Is there a gap in a qutrit chain with the moves 02 ↔ 20 and 12 ↔ 21?

Each site of an infinite chain has the states |0⟩, |1⟩, |2⟩, and H = Σhᵢ, where hᵢ acts on 2 consecutive sites as P₁ + P₂ + 2P₃, with orthogonal projectors on
P₁: |02⟩ − 2|20⟩
P₂: 2|12⟩ − 3|21⟩
P₃: |11⟩
Bound Δ, the infimum of the positive spectrum over all finite defects and domain walls between zero-energy states.

All bounds are rounded outwards (lower ones down, upper ones up). The percentage after “at least” comes from the printed bounds, and is rounded down.

The moves conserve the counts N(1) and N(2). Up to period 3, the repeating patterns on which no term acts are 0, 2, 01 and 001.

Upper bounds. H maps a finite defect in such patterns only to other shapes and positions of it, and any positive level among these is at least Δ (z is the Bloch phase per step, tried at ±1). A search of hundreds of defects for low levels gave these examples:
- …000 2 000… only hops, in steps of 1. On it 5H = 5 − 2z − 2z⁻¹. At z = 1 this is 1/5.
- …0101 2 0101… and …1010 2 1010… form a closed class, which travels in steps of 2. On it 65H = [[72,−30−26z⁻¹], [−30−26z,58]]. At z = 1 the lowest level is (65 − 7√65)/65 ≤ 0.1318.
- …222 1 222… only hops, in steps of 1. On it 13H = 13 − 6z − 6z⁻¹. At z = 1 this is 1/13.

On 3 sites, h₁+h₂ splits the strings on which it acts into connected classes:
002 020 200 (and 1 more with this spectrum): [[1,−2,0], [−2,5,−2], [0,−2,4]]/5, eigenvalues 0, 3/5, 7/5
011 (and 1 more with this spectrum): 2
012 021 201: [[20,−30,0], [−30,58,−26], [0,−26,52]]/65, characteristic polynomial x(65x² − 130x + 56), eigenvalues 0, (65 − 3√65)/65, (65 + 3√65)/65
102 120 210: [[13,−26,0], [−26,72,−30], [0,−30,45]]/65, characteristic polynomial x(65x² − 130x + 49), eigenvalues 0, (65 − 4√65)/65, (65 + 4√65)/65
111: 4
112 121 211: [[30,−6,0], [−6,13,−6], [0,−6,35]]/13, characteristic polynomial 169x³ − 1014x² + 1823x − 870, eigenvalues 0.753, 2.41, 2.84
122 212 221: [[4,−6,0], [−6,13,−6], [0,−6,9]]/13, eigenvalues 0, 7/13, 19/13

Lower bounds. Let εₘ be the least nonzero level of m consecutive terms with open ends. Terms more than 1 apart commute, so their products are ≥ 0, and ‖h‖ ≤ 2. Squaring the block and adding its translates, as Knabe did, then gives Δ ≥ (mεₘ − 2)/(m − 1), which no length below makes positive. A semidefinite program also finds a γ for which H² − γH splits into positive m-term pieces and positive distant products, so Δ ≥ γ.
m | largest matrix | εₘ ≥ | in the class of | unknowns in the program | γ | seconds
2 | 3 | 0.5038 | 102 | 3 | 0.0769230 | 0.03
3 | 6 | 0.3472 | 1222 | – | not run | 0.02
4 | 10 | 0.2532 | 12222 | – | not run | 0.03
5 | 20 | 0.2005 | 122222 | – | not run | 0.07
6 | 35 | 0.1683 | 1222222 | – | not run | 0.2
7 | 70 | 0.1471 | 12222222 | – | not run | 0.6

A short certificate, checked exactly, is M = {h₁,h₂} + ΣᵢΣ_P aᵢ(P) g(P) Pᵢ ≥ 0, where h = Σg(P) P:
projector | g | a₁, a₂ | g − Σa
P₁ | 1 | 1/3, 23/39 | 1/13
P₂ | 1 | 6/13, 6/13 | 1/13
P₃ | 2 | 3/2, 11/26 | 1/13
The anticommutators have total weight 1 at distance 1, as in H², and farther terms commute and have products ≥ 0. So the translates of M add up to at most H² − (1/13)H, and Δ ≥ 1/13. On each class of connected states on which a term acts, M is
002 020 200 (and 1 more with this spectrum): [[115,−308,156], [−308,837,−442], [156,−442,260]]/975, characteristic polynomial x(24375x² − 30300x + 749), eigenvalues 0, 0.0252, 1.22
011: 11/13
012 021 201: [[360,−774,468], [−774,1681,−1040], [468,−1040,676]]/2535, characteristic polynomial x(12675x² − 13585x + 168), eigenvalues 0, 0.0125, 1.06
102 120 210: [[299,−910,468], [−910,2804,−1476], [468,−1476,810]]/2535, eigenvalues 0, 0.0128, 1.53
110: 3
111: 154/13
112 121 211: [[739,−216,36], [−216,150,−246], [36,−246,665]]/169, eigenvalues 0.0161, 3.93, 5.24
122 212 221: [[24,−60,36], [−60,150,−90], [36,−90,54]]/169, eigenvalues 0 (×2), 228/169

The certificate meets the last defect's level, so Δ = 1/13 exactly. The level ε₇ exceeds Δ by at least 91%.